Ground-state bootstrap of an anharmonic well in a magnetic field

A spinless particle of unit mass and charge moves in ℝ³, with ħ = 1, in a uniform field B = 3 along z. H = ½(p − A)² + V, with A = ½B(−y, x, 0) and
  V = −x² + 0.5x⁴ + 2y² + 0.1y⁴ + 0.25z⁴ + x²y² − 0.5xy²z.
Bound the ground energy E₀ on both sides.

Bounds, including those on V and trial energies, are rounded outwards (lower ones down, upper ones up). Widths, growth factors and percentages come from the printed numbers, and keep two significant digits.

Expanded,
  H = 0.5p_x² + 0.5p_y² + 0.5p_z² − 1.5xp_y + 1.5yp_x + 0.5x⁴ + x²y² − 0.5xy²z + 0.1y⁴ + 0.25z⁴ + 0.125x² + 3.125y².
Means are averaged over the symmetries y → −y with complex conjugation; (x, y, z) → (−x, −y, −z). The equations of motion are
  i[H, x] = p_x + 1.5y
  i[H, y] = p_y − 1.5x
  i[H, z] = p_z
  i[H, p_x] = 1.5p_y − 2x³ − 2xy² + 0.5y²z − 0.25x
  i[H, p_y] = −1.5p_x − 2x²y + xyz − 0.4y³ − 6.25y
  i[H, p_z] = 0.5xy² − z³
and stationarity gives
  O = xy: ⟨xp_y⟩ + ⟨yp_x⟩ − 1.5⟨x²⟩ + 1.5⟨y²⟩ = 0
  O = xp_x: ⟨p_x²⟩ + 1.5⟨xp_y⟩ + 1.5⟨yp_x⟩ − 2⟨x⁴⟩ − 2⟨x²y²⟩ + 0.5⟨xy²z⟩ − 0.25⟨x²⟩ = 0
  O = yp_y: ⟨p_y²⟩ − 1.5⟨xp_y⟩ − 1.5⟨yp_x⟩ − 2⟨x²y²⟩ + ⟨xy²z⟩ − 0.4⟨y⁴⟩ − 6.25⟨y²⟩ = 0
  O = zp_z: ⟨p_z²⟩ + 0.5⟨xy²z⟩ − ⟨z⁴⟩ = 0
No operator lowers the ground energy, so ⟨O†[H, O]⟩ ≥ 0:
  O = x − iy: −⟨xp_y⟩ + ⟨yp_x⟩ + 1.5⟨x²⟩ + 1.5⟨y²⟩ + 1 ≥ 0
  O = p_x + ip_y: −1.5⟨p_x²⟩ − 1.5⟨p_y²⟩ + 2⟨x³p_y⟩ − 2⟨x²yp_x⟩ + ⟨xyzp_x⟩ + 2⟨xy²p_y⟩ − 0.4⟨y³p_x⟩ − 0.5⟨y²zp_y⟩ + 0.25⟨xp_y⟩ − 6.25⟨yp_x⟩ + 4⟨x²⟩ − 0.5⟨xz⟩ + 1.6⟨y²⟩ + 3.25 ≥ 0
  O = p_x − ip_y: 1.5⟨p_x²⟩ + 1.5⟨p_y²⟩ − 2⟨x³p_y⟩ + 2⟨x²yp_x⟩ − ⟨xyzp_x⟩ − 2⟨xy²p_y⟩ + 0.4⟨y³p_x⟩ + 0.5⟨y²zp_y⟩ − 0.25⟨xp_y⟩ + 6.25⟨yp_x⟩ + 4⟨x²⟩ − 0.5⟨xz⟩ + 1.6⟨y²⟩ + 3.25 ≥ 0
  O = p_x − ix: −⟨p_x²⟩ + 1.5⟨xp_y⟩ − 1.5⟨yp_x⟩ − 2⟨x⁴⟩ − 2⟨x²y²⟩ + 0.5⟨xy²z⟩ + 2.75⟨x²⟩ + ⟨y²⟩ + 0.625 ≥ 0
  O = p_z − iz: −⟨p_z²⟩ + 0.5⟨xy²z⟩ − ⟨z⁴⟩ + 1.5⟨z²⟩ + 0.5 ≥ 0
Products of x and p are Weyl-ordered.

The lowest Landau level and V ≥ −0.501, which a sum of squares proves, give E₀ ≥ 0.999. With mixed moments, H equals 1.65 + Σ v†Gv, where the positive pivots of G's Gaussian elimination show that it is a sum of squares:
  v = (z², y², x², 1), G = [0.25, −0.05888, 0, −0.1525; −0.05888, 0.1, 0.1961, −0.172; 0, 0.1961, 0.5, −0.527; −0.1525, −0.172, −0.527, 0.683], pivots ≈ 0.25, 0.086, 0.054, 0.034
    v†Gv = 0.5x⁴ + 0.3922x²y² + 0.1y⁴ − 0.11776y²z² + 0.25z⁴ − 1.054x² − 0.344y² − 0.305z² + 0.683
  v = (iyz, ixy), G = [0.11776, −0.25; −0.25, 0.6078], pivots ≈ 0.12, 0.077
    v†Gv = 0.6078x²y² − 0.5xy²z + 0.11776y²z²
  v = (p_y, ip_x, iy, x), G = [0.5, −0.3844, −1.266, −0.75; −0.3844, 0.5, 0.75, 0.6793; −1.266, 0.75, 3.469, 1.787; −0.75, 0.6793, 1.787, 1.179], pivots ≈ 0.50, 0.20, 0.020, 0.0024
    v†Gv = 0.5p_x² + 0.5p_y² − 1.5xp_y + 1.5yp_x + 1.179x² + 3.469y² − 1.9453
  v = (ip_z, z), G = [0.5, 0.3877; 0.3877, 0.305], pivots ≈ 0.50, 0.0044
    v†Gv = 0.5p_z² + 0.305z² − 0.3877
So E₀ ≥ 1.65.

By themselves, squares O†O with O above weight 2 add nothing, since their leading terms can't cancel. They count in the rows that impose both ⟨O†O⟩ ≥ 0 and ⟨O†[H, O]⟩ ≥ 0. The weights are 1 for x, y and z and 2 for each momentum. The table has the least and greatest ⟨H⟩ that the constraints allow, for all O up to a weight, from exactly checked semidefinite duals. The width between them is relative to E₀ − min V ≈ 2.73.

constraints | free moments | lower | upper | width | seconds
squares only | 21 | 1.69 | none | — | 0.03
both, weight 2 | 20 | 1.69 | 2.67 | 0.36 | 0.07
both, weight 3 | 56 | 2.2206 | 2.316 | 0.035 | 0.3
both, weight 4 | 121 | 2.230361 | 2.23121 | 3.1×10⁻⁴ | 5
both, weight 5 | 245 | 2.23041674 | 2.2304183 | 5.7×10⁻⁷ | 68

A trial state with 24 oscillator states a mode gives E₀ ≤ 2.23041693. With constraints left out at weight 4, each bound's distance from the opposite end of the best interval, [2.23041674, 2.23041693], grows by the factor in brackets:

restriction | lower | upper
momenta appear in no product | 2.201 (×530) | 2.58 (×440)
no product of two momenta | 2.22984 (×10) | 2.244 (×17)
no O above weight 2 mixes variables | 2.200 (×540) | 2.301 (×89)
⟨O†[H, O]⟩ ≥ 0 only to weight 3, stationarity kept | 2.2206 (×180) | 2.316 (×110)
⟨O†O⟩ only to weight 3 | 2.2285 (×34) | 2.273 (×54)

With ⟨H⟩ at most the trial state's energy, the constraints bound other means, beside uncertified values.

mean of | certified at weight 4 | an optimum with squares only
L = xp_y − yp_x | [0.2482, 0.2497] | 0.94
x² + y² | [0.63372, 0.63459] | 1.14
x² − y² | [0.31939, 0.32031] | 0.84
(x² + y²)² | [0.7830, 0.7844] | 1.39

The trial states (x + iy)ᵐ exp(−(x² + y²)/4v − z²/1.76) have energies
  m = 0: 0.25/v + 23611/55000 + 3.25v + 2.8v² ≤ 2.412 at v = 0.23
  m = 1: 0.5/v − 58889/55000 + 6.5v + 8.4v² ≤ 3.039 at v = 0.22
At B = 0, weight 4 and a trial state put the ground energy in [1.629384, 1.629471], so the diamagnetic shift is in [0.6009457, 0.6010330]. Keeping the zero-field state adds B²⟨x² + y²⟩/8 ≈ 0.845, which is 41% above the shift's upper bound. In other fields, at weight 4:

B | E₀ | ⟨xp_y − yp_x⟩
1.5 | [1.7961, 1.7975] | [0.1050, 0.1075]
4.5 | [2.8143, 2.8160] | [0.4622, 0.4722]
6 | [3.4683, 3.4772] | [0.786, 0.880]